Interstitial ordering on the triangular lattice, with V₁, V₂, V₄ and V₅

The infinite triangular lattice consists of the integer points (x, y), with metric R² = x² + xy + y². Each site has an occupation n = 0 or 1, and H = Σ V nᵢnⱼ, counting each pair once, with couplings labelled by symmetry class. The particles model guest atoms in one gallery of a layered host, ignoring any lower symmetry of the host.

class | R² | example | pairs per site
1 | 1 | (0,0) to (1,0) | 3
2 | 3 | (0,0) to (1,1) | 3
4 | 7 | (0,0) to (2,1) | 6
5 | 9 | (0,0) to (3,0) | 3

Bound the least energy per site E₀ at each filling θ from 0 to 1/2, for (V₁, V₂, V₄, V₅) = (20, −13, 6, 3), (12, −1, 2, 1) and (10, −4, 1, 4).

With spatial averages θ = ⟨n⟩ and P = ⟨nᵢnⱼ⟩, the energy per site is E = 3V₁P₁ + 3V₂P₂ + 6V₄P₄ + 3V₅P₅. An inequality that holds in every state of a small cluster can be averaged over all the cluster's symmetry images. That makes it a linear constraint on these moments in any configuration, periodic or not. Below, a, b, c, … are the values on a cluster's sites, in order, and brackets give the classes of their pairs. Coexisting domains of two structures attain the chord between their points (θ, E). Kanamori's method proves a chord to be E₀ by writing E minus the chord as a sum of nonnegative terms.

For (20, −13, 6, 3), E = 60P₁ − 39P₂ + 36P₄ + 9P₅. A search of periodic cells suggests these structures, with moments (θ, P₁, P₂, P₄, P₅):
I: the empty lattice; (0, 0, 0, 0, 0); E = 0
II: particles only where x − y ≡ 0 mod 3 (3-site √3×√3 cell); (1/3, 0, 1/3, 0, 1/3); E = −10
III: vacancies only where x − y ≡ 0 mod 3 (3-site √3×√3 cell); (2/3, 1/3, 2/3, 1/3, 2/3); E = 12

On the pair a (0,0), b (3,0) [in class 5], L₁ = ⟨a(1−b)⟩ = θ − P₅ ≥ 0.
On the triangle a (0,0), b (3,0), c (1,1) [ac, bc in class 2; ab in 5], the integer N = a+b−c has ⟨N⟩ = θ and ⟨N²⟩ = 3θ − 4P₂ + 2P₅, so N(N−1) ≥ 0 gives L₂ = θ − 2P₂ + P₅ ≥ 0.
Chord I–II is exact, as E + 30θ = (21/2)L₁ + (39/2)L₂ + 60P₁ + 36P₄ ≥ 0.
On (3,0), (0,1), (1,3) [all pairs in class 4], (a+b+c−1)(a+b+c−2) ≥ 0 gives L₃ = 1 − 3θ + 3P₄ ≥ 0.
On (0,0), (1,0), (0,1) [all pairs in class 1], (a+b+c−1)(a+b+c−2) ≥ 0 gives L₄ = 1 − 3θ + 3P₁ ≥ 0.
Chord II–III is exact, as E − (66θ − 32) = (21/2)L₁ + (39/2)L₂ + 12L₃ + 20L₄ ≥ 0.

So at chemical potential μ the ground state has θ = 1/3 for −30 < μ < 66. A linear program at fixed θ also bounds E₀, starting from the range that the one-site moment leaves each term alone (Fréchet's inequalities). The table gives its bound at the θ of II as larger clusters are admitted, and the gap there, relative to the 52/3 by which II beats a random arrangement with the same θ, which has E = 22/3.

θ | 1/3 | gap
each term alone (Fréchet) | −13 | 17%
plus L on ≤ 3 sites | −10 | 0

For (12, −1, 2, 1), E = 36P₁ − 3P₂ + 12P₄ + 3P₅. The candidates are:
I: θ = 0, E = 0
IV: particles only where x − y ≡ 0, 3 mod 10 (10-site cell); (1/5, 0, 2/15, 0, 1/15); E = −1/5
II: θ = 1/3, E = 0
V: particles only where x − y ≡ 0, 1, 3, 6 mod 8 (8-site cell); (1/2, 1/6, 5/12, 1/6, 1/3); E = 31/4

On the centred triangle a (0,0), b (3,0), c (1,1), d (0,3) [ac, bc, cd in 2; ab, ad, bd in 5], N = a+b−c+d has ⟨N⟩ = 2θ and ⟨N²⟩ = 4θ − 6P₂ + 6P₅, so N(N−1) ≥ 0 gives L₅ = θ − 3P₂ + 3P₅ ≥ 0.
Chord I–IV is exact, as E + θ = L₅ + 36P₁ + 12P₄ ≥ 0.
On a (1,0), b (2,0), c (3,0), d (0,1), e (3,1), f (0,2), g (0,3), k (1,3), add these lines, whose means follow the arrows:
  3(b + f) − 2(a + c + d + e + g + k) → −6θ
  3(ab + df) + 2(ad + ce + gk) → 12P₁
  −3(af + bd + be + fk) → −12P₂
  3(bk + ef) + 2(ae + ag + cd + ck + dk + eg) → 18P₄
  5(ak + de) + 2cg → 12P₅
  2(ac + dg + ek) − 6bf → 0, in a further class 3, with R² = 4
Over 2⁸ states the least sum is −2, so L₆ = 1 − 3θ + 6P₁ − 6P₂ + 9P₄ + 6P₅ ≥ 0.
Chord IV–II is exact, as E − ((3/2)θ − 1/2) = (1/2)L₆ + 33P₁ + (15/2)P₄ ≥ 0.
On the sites of L₆, add:
  3(b + f) − 7(a + c + d + e + g + k) → −36θ
  5(ce + gk) + 3(ab + df) + 2ad − 3(bc + fg) → 12P₁
  −3(af + bd + be + fk) → −12P₂
  5(ag + cd) + 3(bg + bk + cf + ef) + 2(ae + ck + dk + eg) → 30P₄
  5(ak + de) + 2cg → 12P₅
  2(ac + dg + ek) − 6bf → 0, in class 3
Over 2⁸ states the least sum is −12, so L₇ = 2 − 6θ + 2P₁ − 2P₂ + 5P₄ + 2P₅ ≥ 0.
Chord II–V is exact, as E − ((93/2)θ − 31/2) = (3/2)L₃ + 11L₄ + (3/2)L₇ ≥ 0.
So θ = 1/5 for −1 < μ < 3/2 and θ = 1/3 for 3/2 < μ < 93/2.

For (10, −4, 1, 4), E = 30P₁ − 12P₂ + 6P₄ + 12P₅. The candidates are:
I: θ = 0, E = 0
IV: θ = 1/5, E = −4/5
VI: particles only where x − y ≡ 0, 3 mod 7 (7-site cell); (2/7, 0, 4/21, 1/21, 2/21); E = −6/7
VII: particles only where x − y ≡ 0, 2 mod 5 (5-site cell); (2/5, 1/15, 4/15, 2/15, 2/15); E = 6/5
VIII: particles only where x − y ≡ 0, 2, 4 mod 7 (7-site cell); (3/7, 2/21, 5/21, 1/7, 2/21); E = 2
IX: particles only where x − y ≡ 0, 1, 3, 5, 8, 10 mod 12 (12-site cell); (1/2, 1/6, 1/3, 2/9, 1/6); E = 13/3

Chord I–IV is exact, as E + 4θ = 4L₅ + 30P₁ + 6P₄ ≥ 0.
Chord IV–VI is exact, as E − (−(2/3)θ − 2/3) = (8/3)L₅ + (2/3)L₆ + 26P₁ ≥ 0.
On a (0,−1), b (1,−1), c (2,−1), d (−1,0), e (0,0), f (1,0), g (2,0), k (−1,1), l (0,1), m (1,1), o (2,1), p (−1,2), r (0,2), s (1,2), add:
  −(a + d + o + s) − 2(c + p) − 3(b + g + k + r) − 4(e + f + l + m) → −36θ
  4fl + 3(be + ef + ek + el + fm + gm + lm + mr) + 2(bc + bf + cf + cg + fg + kl + kp + lp + lr + pr) + ab + ad + ae + de + dk + go + mo + ms + os + rs → 58P₁
  −(af + dl + fo + ls) → −4P₂
  br + gk → 2P₄
  2(ar + bs + cp + dg + ko) → 10P₅
Over 2¹⁴ states the least sum is −10, so L₈ = 5 − 18θ + 29P₁ − 2P₂ + P₄ + 5P₅ ≥ 0.
On a (0,−1), b (1,−1), c (2,−1), d (3,−1), e (−1,0), f (0,0), g (1,0), k (2,0), l (3,0), m (−1,1), o (0,1), p (1,1), r (2,1), s (−1,2), t (0,2), u (1,2), v (−1,3), w (0,3), add:
  g + o + p − (a + d + e + l + v + w) − 2(b + c + f + k + m + r + s + t + u) → −21θ
  ab + ae + af + bc + bf + cd + ck + dk + dl + ef + em + fm + kl + kr + lr + ms + ru + st + sv + tu + tv + tw + uw + vw → 24P₁
  −(ag + dg + eo + fp + gt + ko + lp + ov + pw) → −9P₂
  br + bs + bt + cm + ct + cu + fr + fu + km + ks + mu + rs → 12P₄
  ad + at + bu + cs + dt + ek + ev + fl + fw + kv + lw + mr → 12P₅
Over 2¹⁸ states the least sum is −6, so L₉ = 2 − 7θ + 8P₁ − 3P₂ + 4P₄ + 4P₅ ≥ 0.
Chord VI–VII is exact, as E − (18θ − 6) = (10/3)L₂ + (2/3)L₈ + (4/3)L₉ ≥ 0.
On a (0,−1), b (2,−1), c (−1,0), d (0,0), e (1,0), f (2,0), g (0,1), k (−1,2), l (0,2), add:
  −2(a + b + c + f + k + l) → −12θ
  2(ac + bf + kl) + ad + be + cd + ef + gk + gl → 12P₁
  −(ae + bd + cg + dk + el + fg) → −6P₂
  af + ak + bc + bl + cl + fk → 6P₄
  2(al + bk + cf) → 6P₅
Over 2⁹ states the least sum is −4, so L₁₀ = 2 − 6θ + 6P₁ − 3P₂ + 3P₄ + 3P₅ ≥ 0.
Chord VII–VIII is exact, as E − (28θ − 10) = 6L₄ + 2L₅ + 2L₁₀ ≥ 0.
On a (0,0), b (1,0), c (2,0), d (3,0), e (4,0), f (0,1), g (1,1), k (2,1), l (3,1), m (0,2), o (1,2), p (2,2), r (0,3), s (1,3), t (0,4), add:
  3(g + k + o) − (a + e + t) − 2(c + m + p) − 5(b + d + f + l + r + s) → −30θ
  2(bf + dl + rs) + ab + af + bc + cd + de + el + fm + gk + go + ko + lp + mr + ps + rt + st − (bg + dk + fg + kl + or + os) → 15P₁
  −(ag + ek + ot) − 2(bk + dg + fo + gr + ks + lo) → −15P₂
  2(bl + br + df + ds + fs + lr) + bp + cr + cs + dm + fp + lm → 18P₄
  3(bs + dr + fl) + ad + ar + be + es + ft + lt → 15P₅
  2(bd + fr + ls) − (bo + do + fk + gl + gs + kr) → 0, in class 3
Over 2¹⁵ states the least sum is −11, so L₁₁ = 11 − 30θ + 15P₁ − 15P₂ + 18P₄ + 15P₅ ≥ 0.
Chord VIII–IX is exact, as E − ((98/3)θ − 12) = (25/3)L₄ + (7/3)L₅ + (1/3)L₁₁ ≥ 0.
So θ = 1/5 for −4 < μ < −2/3, θ = 2/7 for −2/3 < μ < 18, θ = 2/5 for 18 < μ < 28 and θ = 3/7 for 28 < μ < 98/3. At θ = 1/2 the linear program's bound, with Fréchet's inequalities always kept, drops from 13/3 to 549/169 without L₄, 15/4 without L₅ and 21/5 without L₁₁. No other single L matters there.

The searches whose results were kept took 4 s.